A donor near a hard surface in a strong magnetic field

A unit charge sits at the origin, and the electron is kept to −0.1 < z by a hard wall, with no image forces. In effective atomic units the nonrelativistic electron has H = ½(p + A)² − 50 − 1/r, with A = 50(−y, x, 0), so B = 100, and the lowest Landau level is at 0. In the 3D continuum, enclose E, the second level with L_z = −1.

Bounds, including those on constants and percentages, are rounded outwards (lower ones down, upper ones up), as are the least and greatest depths; even an exact value may get a small safety margin. Gaps and percentages come from the printed numbers.

The Landau level n costs 100n. Let Vₙ(z) be the attraction's element between levels 0 and n. A unit charge at the origin has V₀ = √50·[(1 − 2ζ²)g + 2ζ]/2, with ζ = √50·|z| and g = √π exp(ζ²) erfc ζ. That peaks at ½√(50π) ≤ 6.27, where (Vₙ/V₀)² = 1/8, 3/64 and 25/1024 for n = 1, 2, 3, and falls as 1/|z| − 0.02/|z|³. On n ≥ 1, a computed matrix norm gives 1/r ≤ 0.73n√B, so the attraction uses at most 0.73/√100 ≤ 0.074 of those levels' cost. Completing the square on them puts E between the second levels of the 1D wells V₀ and
  W = V₀ + Y/0.926,  Y = Σ Vₙχₙ over all n ≥ 1.
Freezing z gives χₙ = Vₙ/(100n), and Schur's test allows the smoothed χₙ = (100n + ½p_z²)⁻¹Vₙ, taken on the whole line. The table's Y is summed from unrounded Vₙ.
z | axial attraction | V₀ | V₁ | V₂ | frozen Y | smoothed Y
0 | ∞ | 6.27 | 2.22 | 1.4 | 0.066 | 0.048
0.05 | 20.0 | 5.79 | 1.78 | 0.97 | 0.039 | 0.033
0.1 | 10.0 | 5.00 | 1.22 | 0.54 | 0.017 | 0.017
0.2 | 5.00 | 3.68 | 0.545 | 0.16 | 0.0031 | 0.0038
0.4 | 2.50 | 2.25 | 0.143 | 0.020 | 2.1e-4 | 2.6e-4
1 | 1.00 | 0.981 | 0.0130 | 4.3e-4 | 1.7e-6 | 1.8e-6
4 | 0.250 | 0.250 | 2.20e-4 | 5.0e-7 | 4.8e-10 | 4.8e-10

The nodes of u″ = −q²u, q² = 2(depth + ε), count the levels below ε. Take ε = −0.182 with the frozen W's greatest depth in each step, and ε = −0.094 with V₀'s least. Start from u(−0.1) = 0, and carry q and u′/u unrounded.
z | greatest | q | final u′/u | least | q | final u′/u
−0.1 to 0.15 | 6.34 | 3.51 | 2.92 | 4.27 | 2.89 | 3.28
0.15 to 0.28 | 4.29 | 2.87 | 1.29 | 2.95 | 2.39 | 1.74
0.28 to 0.4 | 2.97 | 2.36 | 0.516 | 2.25 | 2.08 | 1.00
0.4 to 0.6 | 2.26 | 2.04 | −0.329 | 1.58 | 1.72 | 0.316
0.6 to 0.8 | 1.59 | 1.68 | −0.981 | 1.21 | 1.49 | −0.135
0.8 to 1.1 | 1.22 | 1.44 | −2.40 | 0.892 | 1.26 | −0.667
1.1 to 2.3 | 0.896 | 1.19 | 0.815 (after a node) | 0.431 | 0.821 | 8.47 (after a node)
2.3 to 3.1 | 0.434 | 0.710 | 0.209 | 0.321 | 0.674 | 0.947
3.1 to 3.8 | 0.323 | 0.531 | 0.00185 | 0.262 | 0.580 | 0.410
3.8 to 4.3 | 0.264 | 0.405 | −0.0812 | 0.232 | 0.525 | 0.222
4.3 to 5.1 | 0.233 | 0.319 | −0.176 | 0.195 | 0.449 | 0.0449
5.1 to 5.9 | 0.197 | 0.173 | −0.234 | 0.168 | 0.385 | −0.0746
5.9 to 7 | 0.17 | 0.155i | −0.278 | 0.142 | 0.310 | −0.202
7 to 9 | 0.143 | 0.279i | −0.277 | 0.111 | 0.184 | −0.473
Beyond 9 the depths 0.112 and 0 add a node if u′/u < −0.374 and −0.434. With 1 and 2 nodes, −0.182 ≤ E ≤ −0.094.

With fine steps, and χ₁ to χ_N smoothed and used in the trial f(z)(|0⟩ + Σχₙ|n⟩):
N | lower | upper | gap/binding | seconds
0 | −0.133907 | −0.133824 | 0.062% | 0.2
1 | −0.133905 | −0.133862 | 0.032% | 0.2
3 | −0.133904 | −0.133867 | 0.028% | 0.2
10 | −0.133904 | −0.133868 | 0.027% | 0.2
40 | −0.133904 | −0.133868 | 0.027% | 0.2
Relative gaps use the electron's binding energy at the best upper bound, 0.133868. The adiabatic approximation, which keeps V₀ alone, has its level between −0.133845 and −0.133824. So the fine steps account for a gap of at most 0.016%, and that approximation misses between 0.017% and 0.060% of the binding.

The adiabatic state has ⟨V₀⟩ ≈ 0.268, ⟨z⟩ ≈ 5.6 and √⟨z²⟩ ≈ 6.06 (uncertified), and rms distance from the axis √(4/100) ≈ 0.200.

Varying the wall's z:
wall's z | lower | upper
1 | −0.0694506 | −0.0694411
0 | −0.117893 | −0.117869
−0.2 | −0.156671 | −0.156620
−0.5 | −0.227417 | −0.227343
−1 | −0.288197 | −0.288114
−2 | −0.358003 | −0.357903